Weighted clusters for the mixed-spin (1/2, 1) Heisenberg model on the hexagonal pyrochlore lattice, J = (1, 1)

Spins 1/2 (A sites) and 1 (B sites) sit on the infinite hexagonal pyrochlore lattice (corner-sharing tetrahedra on the sites of hexagonal diamond). Its 3D cell has eight sites (A1 to A6, B1, B2), and A2(1,1,0) is A2 shifted by (1,1,0) cells. Each cell's 24 bonds form two symmetry classes:
class 1, J₁ = 1: A1–A2, A1–A2(1,1,0), A1–A3, A1–A3(1,0,0), A2–A3, A2–A3(0,−1,0), A4–A5, A4–A5(0,1,0), A4–A6, A4–A6(1,1,0), A5–A6, A5–A6(1,0,0) (making sheets)
class 2, J₂ = 1: A1–B1(1,0,0), A1–B2, A2–B1(0,−1,0), A2–B2, A3–B1, A3–B2, A4–B1, A4–B2(0,1,1), A5–B1, A5–B2(0,0,1), A6–B1, A6–B2(−1,0,1) (making a connected net)
H = Σ J Sᵢ·Sⱼ counts each bond once, with ħ = 1. Bound the ground-state energy per site, e.

Bounds are rounded outwards (lower ones down, upper ones up), and a tiny safety margin can shift even round values. Gaps and percentages come from the printed numbers.

Let c₁, c₂ be the means of ⟨S·S⟩ over each class. Then e = 1.5 c₁ + 1.5 c₂. Adding angular momenta shows 3c₁ + 3c₂ ≥ −7/4 on a tetrahedron (A1, A2, A3, B2). Multiplying by 0.5 gives e ≥ −0.8750.

Any state bounds e from above. These repeat a unit along the given cell vectors, perhaps with commuting or disjoint gates on top, so that interval arithmetic can evaluate them on the infinite lattice.
optimized unit | repeated by | e ≤
eight unentangled spins | (1,0,0) (0,1,0) (0,0,1) | −0.4375 + 10⁻⁶
eight spins with 24 commuting gates exp(−iθSᶻSᶻ), one a bond, in local axes | (1,0,0) (0,1,0) (0,0,1) | −0.6225
one 13-site and one 11-site cluster | (1,2,−1) (1,0,0) (0,1,1) | −0.6135
one 13-site and one 11-site cluster joined by five 4-site gates | (1,2,0) (1,1,−1) (1,−1,0) | −0.6730

For Anderson's cluster bound, spread one cell's total couplings, 12 for c₁ and 12 for c₂, over the matching terms in a cluster, to make an operator W. Averaged over its symmetry copies, ⟨W⟩ = 8e in the ground state, so e ≥ λ/8 for its lowest eigenvalue λ. The weights can be tuned, and other terms added with weights that cancel over equivalent places, since neither changes that average. These are six of 49 clusters tried with tuned weights, each the best trade-off of bound and simplicity in its size range, except IV, picked as a weaker contrast:
I, a tetrahedron: A1, A2, A3, B2
II, a triangle with three of its ten neighbours: A1, A2, B2, A3, B1(1,0,0), B1(0,−1,0)
III, A1 with its six neighbours and two further sites: A1, B2, B1(1,0,0), A6(1,0,0), A6(1,0,−1), A2, A3, A3(1,0,0), A2(1,1,0)
IV, a class-1 triangle with three of its ten neighbours and three further sites: A1, A2, A3, B1, B1(1,0,0), B1(0,−1,0), A5, A4(0,−1,0), A6(1,0,0)
V, B1 with its six neighbours and four further sites: B1, A1(−1,0,0), A3, A2(0,1,0), A6, A4, A5, B2(−1,0,0), A2(−1,0,0), A3(−1,0,0), B2(−1,0,1)
VI, B1 with its six neighbours and six further sites: B1, A1(−1,0,0), A3, A2(0,1,0), A6, A4, A5, B2(−1,0,0), A2(−1,0,0), A3(−1,0,0), B2(−1,0,1), A5(−1,0,0), A4(−1,−1,0)

The table has certified lower bounds on e, with the number of free weights in brackets. The gap is from a row's best bound to the best trial state's energy, relative to that energy's magnitude, 0.6730.
cluster | sites | bonds by class | equal weights | tuned weights | added pair terms | added four-site terms | gap | seconds
I | 4 | 3+3 | −0.8751 | none free | none free | none free | 30% | <0.1
II | 6 | 3+5 | −1.0408 | −0.8731 (3) | −0.8731 (4) | −0.8728 (10) | 30% | 0.1
III | 9 | 6+8 | −1.0211 | −0.8372 (3) | none free | −0.8366 (4) | 24% | 0.2
IV | 9 | 6+6 | −1.6168 | none free | none free | none free | 140% | <0.1
V | 11 | 9+10 | −0.8956 | −0.7981 (11) | −0.7968 (21) | −0.7866 (163) | 17% | 22
VI | 13 | 12+12 | −0.8751 | −0.7899 (6) | −0.7895 (12) | not run | 17% | 4
On V, tuned weights close 44% of the gap from −0.8956, added pair terms 0.58% and added four-site terms 4.6%. The 6 sites of II beat the 9 of IV by 0.744.

Number the sites of VI from 1 to 13. Each row's terms share its weight evenly.
for | terms | equal weight | mean in a ground state of that W | tuned weight
c₁ | 2–3, 2–4, 5–6, 5–7 | 4 | −0.250 | 6.3
c₁ | 2–9, 2–10, 5–12, 5–13 | 4 | 0.000 | 3.13
c₁ | 3–4, 6–7 | 2 | −0.250 | 2.13
c₁ | 9–10, 12–13 | 2 | 0.250 | 0.44
c₂ | 1–2, 1–5 | 2 | −0.333 | 3.95
c₂ | 1–3, 1–4, 1–6, 1–7 | 4 | −0.333 | 5.6
c₂ | 2–8, 5–11 | 2 | 0.000 | 1.57
c₂ | 8–9, 8–10, 11–12, 11–13 | 4 | −1.000 | 0.88
Equal weights let c₂ be −1.000 on 8–9 but 0.000 on the equivalent 2–8. Tuning gives these two terms the weights 0.22 and 0.79, and both means become −0.437 in a mixture of the tuned W's lowest states. For total Sᶻ = 0, 1, 2, 3, 4, W's lowest levels are −6.3212, −6.3212, −6.3198, −6.2453, −6.1762, and no other sector goes below the least of them. With these rounded weights, interval Cholesky factorization proves W ≥ −6.3213, so e ≥ −0.7902. The table's −0.7899 comes from a separate certificate, with the weights tuned to seven decimals.

The best lower bound is the table's entry for V with added four-site terms, whose certificate isn't printed. So −0.7866 ≤ e ≤ −0.6730, which is 0.2355 to 0.3491 below the unentangled state's −0.4375.
uncertified mean | optimum of cluster V | best trial state | difference × coefficient in e
c₁ | −0.0943 | −0.0182 | 0.1142
c₂ | −0.4301 | −0.4305 | −0.0006
The last column adds up to 0.1136, which is cluster V's gap.

Retuning cluster V, without added terms, at other values of J₂ gives these bounds, beside its uncertified means:
J₂ | e ≥ | c₁ | c₂
0.25 | −0.4190 | −0.23 | −0.18
0.5 | −0.5131 | −0.19 | −0.30
0.75 | −0.6423 | −0.14 | −0.39
1.25 | −0.9605 | −0.10 | −0.44
1.5 | −1.1251 | −0.02 | −0.48
2 | −1.6091 | 0.22 | −0.65
Used as a trial state at another J₂, the original ground state has energy e + (1.5 c₂)(J₂ − 1), which can't be below that row's bound. Since e ≤ −0.6730, J₂ = 1.5 gives c₂ ≥ (−1.1251 + 0.6730)/0.75 ≥ −0.603 and J₂ = 0.25 gives c₂ ≤ (−0.4190 + 0.6730)/(−1.125) ≤ −0.225.